A lower bound from overlapping impurity models for a 12-site piece of the triangular lattice in the attractive Hubbard model

The sites, with one orbital each, lie on a triangular grid:

 1   2       3   4
   5   6   7       8
 9  10      11  12

The 16 nearest-neighbour bonds are 1–2, 3–4, 5–6–7, 9–10, 11–12, 1–5, 2–5, 2–6, 3–7, 4–8, 5–9, 5–10, 6–10, 7–11 and 8–12. The Hamiltonian is H = −t Σ hᵢⱼ + U Σ nᵢ↑nᵢ↓, where hᵢⱼ = Σσ (c†ᵢσ cⱼσ + h.c.) hops along a bond. Here t = 1 and U = −2, so energies are in units of t.

We bound E₀, the lowest energy of this finite lattice model with 12 electrons, by writing H as small impurity models plus free electrons.

Bounds are rounded outwards (lower ones down, upper ones up, after a tiny safety margin that can shift even round values). Gaps and their percentages come from the printed numbers.

The one-electron levels are −3.298, −2.034, −1.160, −1 (twice), −0.083, 1 (three times), 1.538, 1.770 and 2.267, so 12 free electrons close a shell below a gap of 1.083. The best determinant found gives −23.343 and a Lanczos vector of spin 0 over 853,776 determinants gives E₀ ≤ −24.025. The difference, 0.682, serves as the correlation energy.

Let P be the spin-summed density matrix of free electrons at a temperature τ. For τ = 0.3, the best of seven tried for single sites, the chemical potential is 0.28 and the occupations, each rounded from its full value, are over 1.99 (×2), 1.98, 1.97 (×2), 1.54, 0.16 (×3), 0.03, 0.01 and under 0.01. In P, site i is tied to just one other orbital, its bath fᵢ ∝ Σ Pᵢⱼcⱼ over j ≠ i. Since −2n↑n↓ = −(n − 1)² − (n − 1), we take from H, for each site, the two-orbital piece −(nᵢ − 1)² − vΣσ(c†ᵢσfᵢσ + h.c.) + a(nᵢ − 1) + b(Σσ f†ᵢσfᵢσ − 1), with fᵢ normalized. What remains has no interaction, and the lowest energies of all the parts add up to a lower bound, although the fᵢ overlap. A piece's lowest energy is taken over all electron numbers. Below, fᵢ is row i of 100P, rounded and without its smallest entries, for the first of the equivalent sites; v, a and b are tuned; and the slack is the piece's mean in the symmetry-averaged trial state less its bound.

sites | fᵢ ∝ | v | a | b | energy ≥ | slack
1, 9 | 61c₂ + 47c₅ − 29c₁₀ − 21c₆ − 12c₇ + 7c₃ + 7c₁₁ − 6c₈ | 0.39 | −0.2 | −0.15 | −1.4310 | 0.048
2, 10 | 61c₁ + 42c₅ + 42c₆ − 29c₉ − 18c₁₀ − 7c₃ − 7c₁₁ + 4c₈ | 0.5 | −0.24 | −0.41 | −1.6504 | 0.059
3, 11 | 65c₄ + 56c₇ − 25c₁₂ + 7c₁ − 7c₂ + 7c₉ − 7c₁₀ − 5c₆ − 4c₈ | 0.43 | −0.26 | −0.23 | −1.4962 | 0.048
4, 12 | 65c₃ + 62c₈ − 25c₁₁ − 7c₆ | 0.6 | −0.4 | −0.39 | −1.8001 | 0.032
5 | 47c₁ + 47c₉ + 42c₂ + 42c₁₀ + 26c₆ − 7c₇ | 0.93 | −0.01 | −0.48 | −2.5189 | 0.043
6 | 46c₇ + 42c₂ + 42c₁₀ + 26c₅ − 21c₁ − 21c₉ − 7c₄ − 7c₁₂ + 6c₈ − 5c₃ − 5c₁₁ | 0.48 | 0 | 0.08 | −1.5904 | 0.078
7 | 56c₃ + 56c₁₁ + 46c₆ − 22c₈ − 12c₁ − 12c₉ − 7c₅ | 0.69 | −0.46 | −0.51 | −1.9701 | 0.040
8 | 62c₄ + 62c₁₂ − 22c₇ − 6c₁ + 6c₆ − 6c₉ + 4c₂ − 4c₃ + 4c₁₀ − 4c₁₁ | 0.4 | −0.25 | −0.19 | −1.4496 | 0.054

The 12 pieces add up to at least −20.2844. H's one-body matrix less theirs has eigenvalues e = −1.217, −0.200, 0.534, 0.570, 0.619, 0.626, 0.629, 0.633, 0.636, 0.725, 1.136 and 1.690, and the remainder is Σ e(n − 1) over those orbitals. With 12 electrons Σ e(n − 1) is at least −4.518, so E₀ ≥ −4.518 − 20.2844 = −24.8024. The 12 pieces' slacks add up to 0.589, which is 76% of the 0.7774 between this and the upper bound. The pieces take so much hopping that the gap at the Fermi level shrinks from 1.083 to almost nothing in the remainder.

With P unrounded, τ sets how far the baths reach. A piece can also be a bond with its baths (orthogonalized to it and each other), any one-body terms and tuned shares of U. Each bound is found and verified in about 0.3 s for sites and 0.9 s for bonds, and gaps are shares of the correlation energy.

τ | neighbours' share of Σ Pᵢⱼ², i ≠ j | E₀ ≥ from 12 sites | gap | E₀ ≥ from 16 bonds | gap
0.1 | 82% | −24.817 | 116% | −24.344 | 47%
0.2 | 85% | −24.783 | 111% | −24.347 | 47%
0.3 | 88% | −24.762 | 108% | −24.363 | 50%
0.5 | 93% | −24.770 | 109% | −24.360 | 49%
0.7 | 96% | −24.838 | 119% | −24.360 | 49%
1 | 98% | −24.950 | 136% | −24.389 | 53%
2 | 99.8% | −25.203 | 173% | −24.476 | 66%

Without baths, the bounds and gaps are −29.150 (751%) for sites, −27.834 (559%) for bonds, −25.878 (272%) for triples and −24.860 (122%) for connected sets of four. At best, −24.344 ≤ E₀ ≤ −24.025. At other U, the best of those temperatures give:

U | best determinant | E₀ ≤ | τ | E₀ ≥ from sites | gap | τ | E₀ ≥ from bonds | gap
−0.5 | −18.6785 | −18.7227 | 0.1 | −18.7758 | 120% | 0.1 | −18.7434 | 47%
−1 | −20.215 | −20.391 | 0.1 | −20.602 | 120% | 0.1 | −20.474 | 47%
−4 | −31.047 | −32.482 | 1 | −34.086 | 112% | 1 | −33.104 | 43%
−8 | −51.655 | −52.907 | 2 | −54.800 | 151% | 2 | −53.515 | 49%